Josephson array at offset charge 1/3 on the square lattice: moment bootstrap

On the infinite square lattice, each site has a phase θ and an integer charge n = −i∂/∂θ. A site has 4 neighbours. With ν = n − 1/3 and θ_ij = θ_i − θ_j,
H = ½ Σ ν_i² − ½ Σ_⟨ij⟩ cos θ_ij.
Bound the ground-state energy per site, e.

Bounds and proved ranges are rounded outwards (lower ends down, upper ends up). Gaps come from the rounded bounds.

A first lower bound is an uncertainty relation. Let C + iS = ½ Σ_j exp i(θ − θ_j) around a site, so that C² + S² ≤ 4. For A = ν − i(0.4)S, A†A ≥ 0 reads ν² ≥ 0.4C − 0.16S². A site's energy is at least ½ν² − ½C ≥ 0.08C² − 0.3C − 0.32, so e ≥ −0.60125. Using instead ν² ≥ 1/9 and C ≤ 2 gives −17/18.

Trial states give the upper bounds −0.338 from a mean-field product with ⟨n⟩ = 0.36 and |⟨exp iθ⟩| = 0.76; −0.348 from a product of clusters of 4 sites.

The bootstrap works with the moments of a large periodic lattice's ground state, which stays a ground state when averaged over the space group, complex conjugation and the global phase. Let 1 be a neighbour of site 0, with a prime for another such neighbour, and average over the choices. Products are Weyl-ordered. Then
e = ½⟨ν²⟩ − ⟨cos(θ₀ − θ₁)⟩.
Minimizing this under constraints that the ground state obeys gives a lower bound. For any operators O, the matrix ⟨O†O′⟩ is positive (positivity), and ⟨[H, O]⟩ = 0 (stationarity). As no O can lower the energy, the matrix G(O, O′) = ½⟨O†[H, O′] + O′†[H, O]⟩ is positive too (stability). For example,
⟨[H, ν₀ exp i(θ₀ − θ₁)]⟩ = −1/4 − ¾⟨cos(θ₁ − θ₁′)⟩ − ⟨ν₀ν₁ cos(θ₀ − θ₁)⟩ + ⟨ν₀² cos(θ₀ − θ₁)⟩ + ¼⟨cos(2θ₀ − 2θ₁)⟩ + ¾⟨cos(2θ₀ − θ₁ − θ₁′)⟩ = 0
G(exp(iθ), exp(iθ)) = 1/2 + ⟨ν⟩
G(exp(−iθ), exp(−iθ)) = 1/2 − ⟨ν⟩
G(exp i(θ₀ − θ₁), exp i(θ₀ − θ₁)) = 1

The first rung is positivity for the operators 1, ν₀, and ν_j and exp ±iθ_0j for the 4 neighbours j of site 0. Later rungs add stationarity and stability, which grow with the moments in use, and these groups of operators (not counting any that the first rung has):
phases (25 operators): exp iθ within three steps
far (32 operators): ν and exp iθ_ij on bonds with an end within one step
two-step (28 operators): exp iθ_ik for two-step paths ijk that contain site 0
doubles (44 operators): exp 2iθ_ij on bonds at site 0, and exp ±i(θ_ji + θ_jk) for paths ijk that contain site 0
kicks (52 operators): exp iθ_i times 1, ν_i, ν_j or exp iθ_ij, and adjoints, on the same bonds
currents (16 operators): ν_i exp ±iθ_ij there
integers: ⟨O†N(N − 1)O′⟩ is positive for phase factors O, as N = n₀ or n₀ + n_j is a whole number
Each dual certificate is checked in interval arithmetic. Its residual is controlled by a priori bounds from ⟨ν²⟩ ≤ 2.2, which holds because e is at most the energy of n = 0.

Each row keeps the earlier constraints. Where there was a choice, the first column shows the gap that each candidate would leave, and the best was taken. Gaps to −0.348 are relative to the best trial state's gain over the state n = 0, which is 1/18 + 0.348 ≈ 0.404.
gap if added | added | moments | largest matrix | e ≥ | gap | seconds (other candidates excluded)
– | first rung | 14 | 14 | −0.509 | 40% | 0.009
phases 40%, far 35%, two-step 31%, doubles 25%, kicks 24%, currents 24%, integers 40%, stationarity 40%, stability 40% | kicks | 48 | 26 | −0.443 | 24% | 0.03
phases 24%, far 21%, two-step 22%, doubles 24%, currents 24%, integers 24%, stationarity 23%, stability 24% | far | 80 | 46 | −0.431 | 21% | 0.06
phases 21%, two-step 20%, doubles 20%, currents 18%, integers 21%, stationarity 20%, stability 21% | currents | 112 | 62 | −0.422 | 18% | 0.08
phases 18%, two-step 17%, doubles 16%, integers 18%, stationarity 17%, stability 18% | doubles | 264 | 106 | −0.413 | 16% | 0.4
phases 16%, two-step 15%, integers 16%, stationarity 16%, stability 16% | two-step | 373 | 134 | −0.410 | 15% | 0.7
phases 15%, integers 15%, stationarity 15%, stability 15% | stationarity | 373 | 134 | −0.409 | 15% | 0.6
phases 15%, integers 15%, stability 15% | phases | 395 | 134 | −0.409 | 15% | 0.8
integers 15%, stability 15% | integers | 501 | 134 | −0.409 | 15% | 0.9
– | stability | 572 | 134 | −0.409 | 15% | 0.9
The last rung has 39 stationarity equations. Its gap is 18% without currents, 17% without far, 16% without two-step, 16% without doubles and still 15% without any one of stationarity, integers, stability, kicks or phases.

Some optimal moments of the first and last rungs follow. They are uncertified, and quantities at an optimum use their unrounded values. Extremizing a moment on the last rung, with the energy held below the best trial state's, proves a range for it. A dash marks a first-rung moment that isn't in e.
moment | first rung | last rung | proved range
⟨ν⟩ | – | −0.0004 | −0.17 to 0.20
⟨ν²⟩ | 0.36 | 0.51 | 0.41 to 0.74
⟨cos(θ₀ − θ₁)⟩ | 0.69 | 0.66 | 0.55 to 0.72
⟨ν₀ν₁⟩ | – | −0.09 | −0.24 to 0.04
⟨cos(2θ₀ − 2θ₁)⟩ | – | 0.19 | 0.07 to 0.25
The mean charge ⟨n⟩ = ⟨ν⟩ + 1/3 is strictly between 0 and 1, which excludes a Mott insulator of integer filling. In all, −0.409 ≤ e ≤ −0.348. Fitted to the last rung's moments, the operator A ≈ ν₀ + 0.0004 − 0.4i Σ_j sin θ_0j + 0.047i Σ_j sin 2θ_0j has ⟨A†A⟩ = 0.013 before rounding, against 0.51 for its first term alone, so its square is a nearly tight constraint.

With kicks, far, currents, doubles and two-step added, at other Josephson couplings:
factor | e ≥ | trial state's e | ⟨ν⟩
1/4 | −0.022 | 0.032 | −0.33 to 0.33
1/2 | −0.117 | −0.073 | −0.30 to 0.30
2 | −1.126 | −1.072 | −0.33 to 0.33
4 | −2.74 | −2.61 | −0.49 to 0.49